Gap of a frustration-free condensate with 3 modes

N bosons with annihilators a, b, c have the Hamiltonian H/N, where H = B₁†B₁ + B₂†B₂ + 2B₃†B₃ + B₄†B₄ + 2B₅†B₅ and
B₁ = a² − 4b²
B₂ = a² − 2bc
B₃ = a² − c²
B₄ = ac − 4b²
B₅ = 4b² − c²
Bound the least nonzero level Δ as N → ∞.

All bounds are rounded outwards (lower ones down, upper ones up). The percentage width comes from the printed bounds.

H is a sum of positive terms hᵢⱼ, one for each pair of particles. On monomials in the creation operators it acts by differentiation, and is an integer matrix. Two particles: H = [[8,0,−8,−2,−4], [0,1,−8,0,0], [−8,−4,128,0,−16], [−4,0,0,4,0], [−4,0,−16,0,8]] on a²,ac,b²,bc,c²; and H = 0 on any other pair. So a pair term has norm at most 130.788.

Upper bounds. A condensate φ on which every B vanishes has zero energy. Move one boson to an eigenvector of the weighted sum of ∇B∇Bᵀ/|φ|². That state is an eigenstate of H/N up to an error of order 1/√N, so each nonzero eigenvalue x is at least Δ. For example, by amplitudes a:b:c,
2:1:2 has [[68,−64,−36], [−64,272,−72], [−36,−72,72]]/9, x(9x² − 412x + 3600) = 0, so Δ ≤ 11.7578.

Lower bounds. H² sums products of pair terms that coincide (≥ 0), share one particle (T) or are disjoint (R ≥ 0). If T + tR ≥ κH for n particles and some fixed t, averaging over the n-subsets of N particles gives T + tR(n − 3)/(N − 3) ≥ κH(N − 2)/(n − 2). For large N the left side is at most H², so Δ ≥ κ/(n − 2). For n = 3, κ is the least generalized eigenvalue away from the zero mode. On the class of connected states on which H acts:
a³,a²b,a²c,ab²,abc,ac²,b³,b²c,bc²,c³: H = [[24,0,0,−8,−2,−4,0,0,0,0], [0,8,0,0,0,0,−24,−4,−4,0], [0,0,10,−8,0,0,0,−8,−4,−12], [−24,0,−8,128,0,−16,0,0,0,0], [−12,0,0,0,5,0,−24,0,0,0], [−12,0,0,−16,0,10,0,−8,0,0], [0,−8,0,0,−4,0,384,0,−16,0], [0,−4,−8,0,0,−8,0,136,0,−48], [0,−4,−4,0,0,0,−48,0,16,0], [0,0,−4,0,0,0,0,−16,0,24]], T = [[384,0,0,−128,−34,−72,48,32,0,0], [0,136,48,0,64,32,−6144,−528,224,192], [0,48,74,−72,0,0,192,48,−56,−216], [−384,0,−72,160,32,32,0,192,32,96], [−204,128,0,64,88,32,−6240,0,256,0], [−216,32,0,32,16,66,0,−136,0,0], [48,−2048,64,0,−1040,0,98304,0,−4224,0], [96,−528,48,192,0,−136,0,2624,0,−1152], [0,224,−56,32,128,0,−12672,0,672,0], [0,64,−72,32,0,0,0,−384,0,384]], κ = −14.61
That proves nothing.

Lower bounds on Δ as n grows. Knabe's version uses only the n-particle gap ε and the pair term's norm, and the other columns are κ/(n − 2):
n | largest matrix | gap ε of H ≥ | Knabe (ε − 130.788)/(n − 2) | t = 0 | t = 1 | t = 100 | seconds
3 | 10 | 3.18 | none | fails (≈ −15) | fails (≈ −15) | fails (≈ −15) | 0.01
4 | 15 | 7.056 | none | fails (≈ −4.4) | fails (≈ −2.9) | 4.94 | 0.02
5 | 21 | 12.28 | none | fails (≈ −2.1) | fails (≈ −0.0070) | 11.694 | 0.02
7 | 36 | 26.88 | none | fails (≈ −0.42) | 3.01 | 11.740 | 0.02
10 | 66 | 58.96 | none | 0.556 | 6.25 | 11.7509 | 0.04
15 | 136 | 139.1 | 0.639 | 1.33 | 10.2 | 11.7544 | 0.08
25 | 351 | 281.6 | 6.55 | 2.04 | 11.62 | 11.7560 | 0.6

So 11.7560 ≤ Δ ≤ 11.7578, a width of 0.015% of the upper bound. A worst state (uncertified) at n = 25, t = 100 has mean composition 45:11:44%, against 44:11:44% (100% in all before rounding) for the best condensate above.